Weighted cluster bounds for the periodic Anderson model on the simple hexagonal lattice at n = 13/8

Spin-½ electrons move on an infinite three-dimensional lattice. Each site i also has a second orbital, labelled i′. The bond vectors, in the lattice basis, are of two types:
  α: (1,0,0), (0,1,0), (1,1,0), with t = 1
  β (between layers): (0,0,1), with t = 0.5
Each site has eight bonds.

  H = −Σ_bonds t T_ij + Σ_sites [U₂ d_i′ + ε′ n_i′ − v T_ii′],

with T_ij = Σ_σ (c†_iσ c_jσ + h.c.), n_i = n_i↑ + n_i↓ and d_i = n_i↑ n_i↓. Here U₂ = 6, ε′ = −3 and v = 0.75. There are n = 13/8 electrons per site, and e is the ground-state energy per site. How well do clusters of 2 to 4 sites, and stars, bound e from below?

Bounds are rounded outwards (lower ones down, upper ones up), and levels are rounded down unless marked “about”. Unless stated otherwise, gaps and percentages come from the printed numbers.

Single bonds. Sharing each site's terms equally among its bonds writes H − μ Σ (n_i + n_i′), with μ = −2.9, as a sum of two-site operators h.
  α, 3 per cell: h = −T_12 − (3/32)(T_11′ + T_22′) + 0.75(d_1′ + d_2′) − 0.0125(n_1′ + n_2′) + 0.3625(n_1 + n_2). With N = 0 to 8 electrons the lowest levels are 0, −0.325 − (1/32)√109 ≥ −0.6513, −1.3025, −1.3177, −1.3131, −0.5927, 0.1475, 1.85 − (1/32)√109 ≥ 1.5237 and 2.9.
  β, 1 per cell: h = −0.5 T_12 − (3/32)(T_11′ + T_22′) + 0.75(d_1′ + d_2′) − 0.0125(n_1′ + n_2′) + 0.3625(n_1 + n_2). The levels are 0, −0.075 − (1/32)√13 ≥ −0.1877, −0.3697, −0.3729, −0.3212, 0.3521, 1.0803, 2.1 − (1/32)√13 ≥ 1.9873 and 2.9.
A cell has ⟨Σ (n_i + n_i′)⟩ = 1.625, so e ≥ 3 × (−1.3177) − 0.3729 − 2.9 × 1.625 = −9.0385.

Stars. Give each site its own terms, with μ = −1, and half of each of its bonds. Its neighbours then enter through a single orbital 2, with hopping ½√(Σt²).
  Σt² = 6 × 1² + 2 × 0.5², so h = −√1.625 T_12 − 0.75 T_11′ + 6 d_1′ − 2 n_1′ + n_1, with lowest levels 0, −2.2255, −3.2694, −3.8782, −2.3782, −0.2000 and 4 for N = 0 to 6.
So e ≥ −3.8782 − 1 × 1.625 = −5.5032.

Upper bounds come from trial states. Uncorrelated sites, filled at random so as to minimize just the on-site terms, have energy about −3.4547. A Hartree–Fock state in a doubled cell (local spins up to 0.48 per orbital, hardly any net spin) gives e ≤ −5.1544. Separate rods holding 1/2 of the bonds, in matrix-product states of bond dimension 50, give e ≤ −4.7790. A gap is the distance from a lower bound to −5.1544, relative to the energy −3.4547 + 5.1544 = 1.6997 gained over the uncorrelated sites.

Anderson's clusters. Averaging a ground state over the lattice's symmetries keeps its energy and gives equivalent terms equal means. So if a cluster operator h has the same total coefficient, for each type of term, as one cell of H − μ Σ (n_i + n_i′), then e − 1.625μ = ⟨h⟩, which is at least the lowest level λ of h over all sectors of particle number and Sᶻ. Each bound has its own best μ, and a cluster's means refer to a mixture of the lowest states of h with the right density. The table gives the lower bound on e when each total is shared equally, and when the shares are optimized. Sites are named by position, so 100 is the site at (1,0,0).
row | sites | shape | bonds | largest sector | equal weights | optimized | gap | seconds
(a) | 000 001 010 | path | 1α 1β | 400 | −9.0532 | −8.1941 | 179% | 2
(b) | 000 001 010 110 | triangle, one dangling site | 3α 1β | 4900 | −7.2874 | −7.1288 | 116% | 20
No row reaches the star bound.

Number the sites as listed, from 1. Row (a) has bonds α 13, β 12. In its certificate, at μ = −2.9, h is the sum over rows of the coefficient times the average of the operators.
operators | equal share | mean at equal shares (uncertified) | optimized coefficient, rounded
T_ii′, total −0.75:
  T_11′ | 1/3 | 0.15 | −0.52
  T_22′ | 1/3 | 0.44 | 0
  T_33′ | 1/3 | 0.16 | −0.23
d_i′, total 6:
  d_1′ | 1/3 | 0.002 | 4.8
  d_2′ | 1/3 | 0.00009 | 0
  d_3′ | 1/3 | 0.002 | 1.2
n_i′, total −0.1:
  n_1′ | 1/3 | 0.94 | −0.09
  n_2′ | 1/3 | 0.95 | 0
  n_3′ | 1/3 | 0.94 | −0.01
n_i, total 2.9:
  n_1 | 1/3 | 1.00 | 1.55
  n_2 | 1/3 | 0.08 | −0.03
  n_3 | 1/3 | 0.97 | 1.38
The terms that leave no choice add −3 T_13 − 0.5 T_12.
With 0, 1, 2, … electrons the lowest levels are about 0.00, −1.71, −3.41, −3.452, −3.482, −3.482, −3.482, −3.480, −3.36, −2.17, 1.91, 6.59, 11.60. The proved minimum gives e ≥ −3.4821 − 2.9 × 1.625 = −8.1946. A separate certificate, not shown, has less rounded coefficients, and its own minimum over all particle numbers gives −8.1941. Equal weights let ⟨n_1⟩ exceed ⟨n_2⟩ by 0.92, and the optimum brings both to about 0.93.

Reweighting (a) gains 0.8591, or 22% of its gap at equal weights. By the unrounded bounds of separate runs, reweighting only n_i′ with n_i gives 75% of that gain, only T_ii′ gives 3% and only d_i′ gives under 1%. Reweighting all but n_i′ with n_i gives 3%, all but T_ii′ gives 75% and all but d_i′ gives 99%.

The gap 3.0397 of (a) splits among the terms of H by the difference of their uncertified means:
term | coefficient per site | mean in the bound | in the best trial state | part of the gap
T_ii′ | −0.75 | 0.432 | 0.337 | 0.071
T_ij on α bonds | −3 | 1.846 | 0.635 | 3.633
T_ij on β bonds | −0.5 | 0.539 | 0.175 | 0.182
d_i′ | 6 | 0.002 | 0.006 | 0.024
n_i′ | −3 | 0.692 | 0.982 | −0.870

Result: −5.5032 ≤ e ≤ −5.1544, a gap of 21%. The lower bound comes from the stars, as worked above.